Ground state of a quantum tree with six Dirichlet ends

The wires are AB, AC, BD, CE, DF, FG, FH, IJ, JL, BO, CO, JO of length 1; HI, IK, AO, DO, HO of length 2. On each, the Hamiltonian is −d²/dx². At an end marked O, ψ = 0. At the vertices A to L, ψ is continuous and its outgoing slopes add up to zero. Bound the lowest level λ₁.

Bounds are rounded outwards (lower ones down, upper ones up), and the tabulated energies are rounded up. Gaps come from the printed bounds.

The total length is 22, and cutting CE, FG, IK or JL would isolate a part from O, so rearrangement onto an interval with one free end gives λ₁ ≥ π²/1936 ≥ 0.00509.

The torsion function w solves −w″ = 1. Its vertex values, named after the vertices, obey Σ(own − neighbour's)/ℓ = Σℓ/2, summed over a vertex's wires, of lengths ℓ:

5A − 2B − 2C = 4
−2A + 6B − 2D = 3
−2A + 6C − 2E = 3
−2B + 5D − 2F = 4
−2C + 2E = 1
−2D + 6F − 2G − 2H = 3
−2F + 2G = 1
−2F + 4H − I = 5
−H + 4I − 2J − K = 5
−2I + 6J − 2L = 3
−I + K = 2
−2J + 2L = 1

So (A, B, C, D, E, F, G, H, I, J, K, L) = (424, 428, 352, 650, 422, 917, 987, 904, 1082, 681, 1362, 751)/140.

wire | ℓ | w, with x from the first end | maximum | ∫w | ∫w²
AB | 1 | 106/35 + 37x/70 − x²/2 | 3.168 at x = 37/70 | 3.13 | 9.8
AC | 1 | 106/35 − x/70 − x²/2 | 106/35 at A | 2.85 | 8.2
BD | 1 | 107/35 + 73x/35 − x²/2 | 65/14 at D | 59/15 | 15.7
CE | 1 | 88/35 + x − x²/2 | 3.014 at E | 2.85 | 8.1
DF | 1 | 65/14 + 337x/140 − x²/2 | 131/20 at F | 5.68 | 32.6
FG | 1 | 131/20 + x − x²/2 | 141/20 at G | 6.88 | 47.4
FH | 1 | 131/20 + 57x/140 − x²/2 | 6.633 at x = 57/140 | 6.59 | 43.4
HI | 2 | 226/35 + 229x/140 − x²/2 | 7.795 at x = 229/140 | 14.85 | 110.6
IJ | 1 | 541/70 − 331x/140 − x²/2 | 7.729 at I | 6.38 | 41.4
IK | 2 | 541/70 + 2x − x²/2 | 9.729 at K | 18.12 | 164.9
JL | 1 | 681/140 + x − x²/2 | 5.364 at L | 5.20 | 27.0
AO | 2 | 106/35 − 18x/35 − x²/2 | 106/35 at A | 3.70 | 8.4
BO | 1 | 107/35 − 179x/70 − x²/2 | 107/35 at B | 1.61 | 3.4
CO | 1 | 88/35 − 141x/70 − x²/2 | 88/35 at C | 1.34 | 2.3
DO | 2 | 65/14 − 37x/28 − x²/2 | 65/14 at D | 223/42 | 17.7
HO | 2 | 226/35 − 78x/35 − x²/2 | 226/35 at H | 7.12 | 32.4
JO | 1 | 681/140 − 611x/140 − x²/2 | 4.864 at J | 2.52 | 8.3

For a positive function, the least value of −w″/w is a lower bound (Barta), so λ₁ ≥ 1/max w ≥ 0.1027. As a trial state, w gives λ₁ ≤ ∫w/∫w² ≈ 98.06/581.6, at most 0.1687.

Grounding one more vertex (ψ = 0 there) gives a lowest level of at most λ₂. The new torsion function peaks at 211/22 for A, 169/18 for B, 445/46 for C, 44/5 for D, 9.703 for E, 55/7 for F, 8.697 for G, 13/2 for H, 222/43 for I, 6.146 for J, 6.146 for K and 7.905 for L. With I grounded it has A = 245/86, B = 116/43, C = 417/172, D = 161/43, E = 503/172, F = 401/86, G = 222/43, H = 154/43, J = 1, K = 2, L = 3/2 and peaks at G, so Barta gives λ₂ ≥ 0.193.

The energy of w is 98.06/581.6 ≈ 0.1686, and its variance is 22/581.6 − 0.1686² ≈ 0.00940. Temple's bound is 0.1686 − 0.00940/(0.193 − 0.1686), which leaves nothing. Each further step solves −v″ = w and replaces w by v. The table gives its energy and variance, and Temple's bound both with λ₂ ≥ 0.193 and with λ₂ ≥ 0.328, which an exact count of levels proves.

step | upper | variance | lower, with 0.193 | with 0.328 | smaller gap/upper | time so far
1 | 0.1687 | 0.00940 | no bound | 0.1096 | 35% | <1 ms
2 | 0.1524 | 0.000654 | 0.1362 | 0.1486 | 2.5% | 4 ms
3 | 0.15001 | 0.0001035 | 0.14760 | 0.14942 | 0.39% | 6 ms
4 | 0.149589 | 1.91×10⁻⁵ | 0.14914 | 0.14948 | 0.073% | 9 ms